Bounds from concavity in the ionic Hubbard model on a chain with triangles and four sites per cell at n = 1

Spin-½ electrons move on an infinite one-dimensional lattice with sites A, B, C and D in each cell. Each cell's bonds, with the far end's cell offset in brackets, are of four types:
  α: A–B, A–C
  β: A–D
  γ: B–D, C–D
  δ: D–D(1)
Coordination numbers are 3 for A, 2 for B and C, and 5 for D.

  H = −Σ_bonds t T_ij + Σ_sites [U d_i + ε n_i],

with T_ij = Σ_σ (c†_iσ c_jσ + h.c.), n_i = n_i↑ + n_i↓ and d_i = n_i↑ n_i↓. Here t = 1 and U = 16; ε = −1 on A; ε = 1 on B, C and D. There is n = 1 electron per site, and e is the ground-state energy per site. Let x = 1 be the size of ε. What do energy bounds at other values of x prove about w = ⟨∂H/∂x⟩ per site, in any ground state at x = 1?

Bounds on e and w are rounded outwards (lower ones down, upper ones up). Gaps come from the printed numbers.

Here w = −0.25⟨n_i on A⟩ + 0.5⟨n_i on B and C⟩ + 0.25⟨n_i on D⟩, averaged over equivalent terms. The ground state at x = 1 is a trial state at any other x, so e(x) ≤ e(1) + (x − 1)w. A lower bound at a larger x therefore limits w from below, and one at a smaller x from above.

Lower bounds come from Anderson's argument. In a symmetry-averaged state equivalent terms have equal means, so one cell of H − μ Σ n_i has the same mean as any cluster operator h with the same total coefficient for each type of term. That mean is at least the lowest level of h over all particle numbers. The equivalent sites are B ~ C. The coefficients are optimized on the sites A0 B0 D0 D1, and then on A0 B0 C0 D0 A1 B1 C1 D1, in 2 s a point. Sites are named by position, so B1 is site B of cell 1. Upper bounds are from matrix-product states of bond dimension up to 56. The gap between the two is given relative to the energy that the upper bound gains over uncorrelated sites, filled at random so as to minimize just the on-site terms.

At x = 1, with sites numbered from 1 as listed, the coefficients on four sites, at μ = 9.7, round to
  h = −2 T_12 − T_13 − 2 T_23 − T_34 + 16 d_1 + 32 d_2 + 16.41 d_3 − 0.41 d_4 − 10.7 n_1 − 17.4 n_2 − 8.82 n_3 + 0.12 n_4.
With 0, 1, 2, … electrons the lowest levels are about 0.00, −18.46, −30.20, −38.01, −38.198, −38.196, −32.93, −25.02, −9.60. The proved minimum gives e ≥ [−38.1980 + 9.7 × 4]/4 ≥ 0.150.

At x = 2, the coefficients on four sites, at μ = 11.38, round to
  h = −2 T_12 − T_13 − 2 T_23 − T_34 + 16 d_1 + 32 d_2 + 15.69 d_3 + 0.31 d_4 − 13.38 n_1 − 18.76 n_2 − 8.81 n_3 − 0.57 n_4.
The levels are about 0.00, −19.87, −33.74, −42.07, −42.924, −42.921, −40.27, −33.10, −19.04. The proved minimum gives e ≥ [−42.9239 + 11.38 × 4]/4 ≥ 0.649.

The table's other lower bounds, including all those on 8 sites, come from separate certificates that are not shown. Unless stated otherwise, what follows uses the better lower bound in each row.
x | lower bound, 4 sites | lower bound, 8 sites | upper bound | uncorrelated sites | gap
0 | −0.350 | −0.264 | – | – | –
0.25 | −0.225 | −0.139 | – | – | –
0.5 | −0.100 | −0.014 | 0.045 | 0.250 | 29%
0.75 | 0.025 | 0.110 | – | – | –
1 | 0.150 | 0.235 | 0.294 | 0.500 | 29%
1.5 | 0.399 | 0.483 | – | – | –
2 | 0.649 | 0.730 | 0.789 | 1.000 | 28%
3 | 1.145 | 1.222 | – | – | –
4 | 1.634 | 1.707 | – | – | –

The chords from x = 1 are:
  to 0: w ≤ (0.294 + 0.264) ≤ 0.558
  to 0.25: w ≤ (0.294 + 0.139)/0.75 ≤ 0.578
  to 0.5: w ≤ (0.294 + 0.014)/0.5 ≤ 0.616
  to 0.75: w ≤ (0.294 − 0.110)/0.25 ≤ 0.736
  to 1.5: w ≥ (0.483 − 0.294)/0.5 ≥ 0.378
  to 2: w ≥ (0.730 − 0.294) ≥ 0.436
  to 3: w ≥ (1.222 − 0.294)/2 ≥ 0.464
  to 4: w ≥ (1.707 − 0.294)/3 ≥ 0.471
So 0.471 ≤ w ≤ 0.558, from x = 4 and 0. The trial state has 0.496 (uncertified). With four sites the range is 0.446 to 0.644. The short chord to 1.5 is not the best, and over so small a step the gap 0.059 amounts to 0.12 in w.

At x = 0.5 the best chords go to 4 and 0: w ≥ (1.707 − 0.045)/3.5 ≥ 0.474 and w ≤ (0.045 + 0.264)/0.5 ≤ 0.618, against 0.498 in the trial state.
At x = 2 the best chords go to 4 and 0: w ≥ (1.707 − 0.789)/2 ≥ 0.459 and w ≤ (0.789 + 0.264)/2 ≤ 0.527, against 0.493 in the trial state.
These two ranges overlap, so they do not prove that w changes at all. Concavity also fills in the table: e(1.25) is at least the average of 0.235 and 0.483, so at least 0.359, and at most 0.294 + 0.25 × (0.558) ≤ 0.434.